Energy bounds for the spin-1 Heisenberg–Ising chain with copper-mean bonds

An infinite chain has spins Sₙ of length 1 (ħ = 1). A bond of type A adds Sₙ·Sₙ₊₁ to H, and one of type B adds 0.25 SᶻₙSᶻₙ₊₁. The letters are those of the infinite word that A → ABB, B → A generates. Bound the ground-state energy per site, e.

Bounds are rounded outwards (lower ones down, upper ones up). Gaps come from the printed bounds.

The word begins ABBAAABBABBABBAAABBAAABB. The letter counts transform by [[1, 1], [2, 0]], with leading eigenvalue 2, so A and B have frequencies 1/2 and 1/2. Counting longer words in the substituted ones gives theirs likewise. Share each term equally among the windows of three spins that hold it. H is the sum of the windows' operators, so e is at least the mean of their lowest levels.

bonds | frequency | operator | lowest level
AA | 1/4 | 0.5 S₁·S₂ + 0.5 S₂·S₃ | −1.5
AB | 1/4 | 0.5 S₁·S₂ + 0.125 Sᶻ₂Sᶻ₃ | −1.0202
BA | 1/4 | 0.125 Sᶻ₁Sᶻ₂ + 0.5 S₂·S₃ | −1.0202
BB | 1/4 | 0.125 Sᶻ₁Sᶻ₂ + 0.125 Sᶻ₂Sᶻ₃ | −0.25

So e ≥ −0.9476.

On four spins equal shares give −0.9310. Shares may depend on the word, if they still add up along the chain. These optimized and rounded ones do better:

bonds | frequency | operator | lowest level
AAA | 1/8 | 0.3 S₁·S₂ + 0.4 S₂·S₃ + 0.3 S₃·S₄ | −1.5170
AAB | 1/8 | 0.3 S₁·S₂ + 0.7 S₂·S₃ + 0.25 Sᶻ₃Sᶻ₄ | −1.7256
ABB | 1/4 | 0 | 0
BAA | 1/8 | 0.25 Sᶻ₁Sᶻ₂ + 0.7 S₂·S₃ + 0.3 S₃·S₄ | −1.7256
BAB | 1/8 | 0.25 Sᶻ₁Sᶻ₂ + S₂·S₃ + 0.25 Sᶻ₃Sᶻ₄ | −2.1485
BBA | 1/4 | 0 | 0

So e ≥ −0.8896.

On five spins equal shares give −0.9144. These optimized and rounded ones do better:

bonds | frequency | operator | lowest level
AAAB | 1/8 | 0.25 S₁·S₂ + 0.5 S₂·S₃ + 0.75 S₃·S₄ + 0.25 Sᶻ₄Sᶻ₅ | −2.4211
AABB | 1/8 | 0 | 0
ABBA | 1/4 | 0 | 0
BAAA | 1/8 | 0.25 Sᶻ₁Sᶻ₂ + 0.75 S₂·S₃ + 0.5 S₃·S₄ + 0.25 S₄·S₅ | −2.4211
BABB | 1/8 | 0.5 S₂·S₃ + 0.25 Sᶻ₃Sᶻ₄ | −1.0743
BBAA | 1/8 | 0 | 0
BBAB | 1/8 | 0.25 Sᶻ₂Sᶻ₃ + 0.5 S₃·S₄ | −1.0743

So e ≥ −0.8739.

From above, cut the chain into blocks in symmetrized ground states, so that cut bonds average to zero. For example, open blocks have ground energies −2.000 for A, −0.250 for B, −4.646 for AAA, −3.194 for AAB, −2.290 for ABB and −2.149 for BAB. Optimized cuts give e ≤ −0.74999 for blocks of up to 2 spins, −0.842 for 4, −0.854 for 6, −0.857 for 8 and −0.860 for 10. With up to six, the main blocks are BAAAB (38% of the spins), AAA (25%) and ABBAB (19%). After 10 substitutions A and B become blocks of 1365 and 683 spins that tile the chain with the frequencies of A and B. On them, matrix-product states of bond dimension 16 have energies of at most −1191.93 and −595.96, so the mean energy over the mean length gives e ≤ −0.87299.

In the optimized lower bounds below, each window may pass to the next any operator on their common spins, which can beat the shares printed above. A gap is the distance to −0.87299, as a fraction of |e| ≈ 0.87299.

spins | words | equal shares | gap | optimized | gap | time
3 | 4 | −0.9476 | 8.5% | −0.945 | 8.2% | 0.4 s
4 | 6 | −0.9310 | 6.6% | −0.887 | 1.6% | 1 s
5 | 7 | −0.9144 | 4.7% | −0.87343 | 0.050% | 13 s

Hence −0.87343 ≤ e ≤ −0.87299. The lower bound comes from the optimized windows of five spins in this table, by a separate certificate that is not printed.